Bound states of a network with seven attractive vertices and four leads

The wires are AB, AC, FI, HK, JL of length 1; CD, GH, IL of length 2; BE, DF, DG, GM, IJ, JM of length 3. Half-infinite leads start at E, G, H and I. A continuous ψ has the energy ∫ψ′² + Σαψ(vertex)², with α = −3 at A, F and L; α = −2 at E, I, J and M; α = 0 at D, G, H and K; α = 2 at B and C. Count the levels λ = −κ² below the continuum, and bound them.

Bounds on λ and κ are rounded outwards (lower ones down, upper ones up), and for the supersolution κ coth κℓ is rounded down and κ/sinh κℓ up. Percentages come from the printed bounds, and are rounded up.

For given vertex values, named after the vertices, the least energy is approached with ψ linear on the wires and nearly constant on the leads:

−A² + 10B²/3 + 7C²/2 + 7D²/6 − 5E²/3 − 5F²/3 + 7G²/6 + 3H²/2 − I²/6 − J²/3 + K² − 3L²/2 − 4M²/3 − 2AB − 2AC − 2BE/3 − CD − 2DF/3 − 2DG/3 − 2FI − GH − 2GM/3 − 2HK − 2IJ/3 − IL − 2JL − 2JM/3
= −(5/3)(E + B/5)² + (17/5)(B − 5A/17)² − (22/17)(A + 17C/22)² + (47/11)(C − 11D/94)² + (K − H)² + (1/2)(H − G)² + (625/564)(D − 188F/625 − 188G/625)² − (3313/1875)(F + 188G/3313 + 1875I/3313)² + (5686/9939)(G + 282I/2843 − 3313M/5686)² − (3/2)(L + I/3 + 2J/3)² + (1593/2843)(I + 94M/1593)² + (1/3)(J − M)² − (5935/3186)M².

With five negative squares, there are exactly five negative levels.

Cutting every wire at its midpoint lowers all levels, and forcing ψ = 0 at a vertex's neighbours raises the lowest. Either way, each attractive vertex is left at the centre of a star, whose κ solves one equation.

vertex | cut star | pinned star
A | κ[2 tanh(κ/2)] = 3, κ ≤ 1.981 | κ[2 coth(κ)] = 3, κ ≥ 1.28
E | κ[1 + tanh(3κ/2)] = 2, κ ≤ 1.044 | κ[1 + coth(3κ)] = 2, κ ≥ 0.997
F | κ[tanh(κ/2) + tanh(3κ/2)] = 3, κ ≤ 1.767 | κ[coth(κ) + coth(3κ)] = 3, κ ≥ 1.41
I | κ[1 + tanh(κ/2) + tanh(κ) + tanh(3κ/2)] = 2, κ ≤ 0.725 | κ[1 + coth(κ) + coth(2κ) + coth(3κ)] = 2, κ ≥ 0.132
J | κ[tanh(κ/2) + 2 tanh(3κ/2)] = 2, κ ≤ 0.915 | κ[coth(κ) + 2 coth(3κ)] = 2, κ ≥ 0.392
L | κ[tanh(κ/2) + tanh(κ)] = 3, κ ≤ 1.803 | κ[coth(κ) + coth(2κ)] = 3, κ ≥ 1.4
M | κ[2 tanh(3κ/2)] = 2, κ ≤ 1.082 | κ[2 coth(3κ)] = 2, κ ≥ 0.994

So −3.93 ≤ λ₁ ≤ −1.98.

For given vertex values, the least energy plus κ²∫ψ² is a quadratic form. Its matrix Q has the diagonal α + κ×(leads) + Σκ coth κℓ and the off-diagonals −κ/sinh κℓ. At κ = 1.52, (κ coth κℓ, κ/sinh κℓ) is (1.672, 0.699) for ℓ = 1; (1.526, 0.146) for ℓ = 2; (1.520, 0.032) for ℓ = 3. Rounded down and applied to (5, 1, 1, 1, 1, 19, 1, 1, 5, 13, 1, 50, 1), Q gives

A: 0.344×5 − 0.699×(1 + 1) = 0.322
B: 5.192×1 − 0.699×5 − 0.032×1 = 1.665
C: 5.198×1 − 0.699×5 − 0.146×1 = 1.557
D: 4.566×1 − 0.146×1 − 0.032×(19 + 1) = 3.78
E: 1.040×1 − 0.032×1 = 1.008
F: 0.192×19 − 0.032×1 − 0.699×5 = 0.121
G: 6.086×1 − 0.032×(1 + 1) − 0.146×1 = 5.876
H: 4.718×1 − 0.146×1 − 0.699×1 = 3.873
I: 4.238×5 − 0.699×19 − 0.032×13 − 0.146×50 = 0.193
J: 2.712×13 − 0.032×(5 + 1) − 0.699×50 = 0.114
K: 1.672×1 − 0.699×1 = 0.973
L: 0.198×50 − 0.146×5 − 0.699×13 = 0.083
M: 1.040×1 − 0.032×(1 + 13) = 0.592

Such a positive vector with no negative row (a supersolution) makes Q positive semidefinite, so λ₁ ≥ −2.3104. In general Q has one negative pivot for each level below −κ². Take the pivots from A to M.

At κ = 1.518 they are 0.342, 3.76, 3.23, 4.56, 1.04, 0.189, 6.08, 4.71, 1.65, 2.71, 1.57, 0.0014, 0.986, and at 1.517 the negative one is L's −0.0011, so −2.3044 ≤ λ₁ ≤ −2.3012.
At κ = 1.476 they are 0.277, 3.29, 2.28, 4.43, 0.952, 0.115, 5.91, 4.59, −0.338, 2.60, 1.53, 0.0071, 0.940, and at 1.475 the negative ones are I's −0.41 and L's −0.0096, so −2.1786 ≤ λ₂ ≤ −2.1756.
At κ = 1.432 they are 0.210, 2.54, 0.085, 3.99, 0.845, 0.037, 5.74, 4.47, −10.2, 2.47, 1.49, −0.163, 0.865, and at 1.431 the negative ones are D's −23, I's −11 and L's −0.17, so −2.0507 ≤ λ₃ ≤ −2.0477.
At κ = 0.999 they are −0.375, 6.25, 5.68, 3.03, 0.0012, −0.687, 4.04, 3.33, 3.41, 1.32, 1.09, −1.23, 0.0014, and at 0.998 the negative ones are A's −0.38, E's −0.00076, F's −0.69, L's −1.2 and M's −0.00064, so −0.9981 ≤ λ₄, λ₅ ≤ −0.9960.

Against those upper bounds, κ² of the deepest cut stars overstates the binding energies by at most 71%, 50%, 53%, 18% and 9.5%, and the supersolution, with κ set just above the numerical ground state's, overstates the first by at most 0.40%.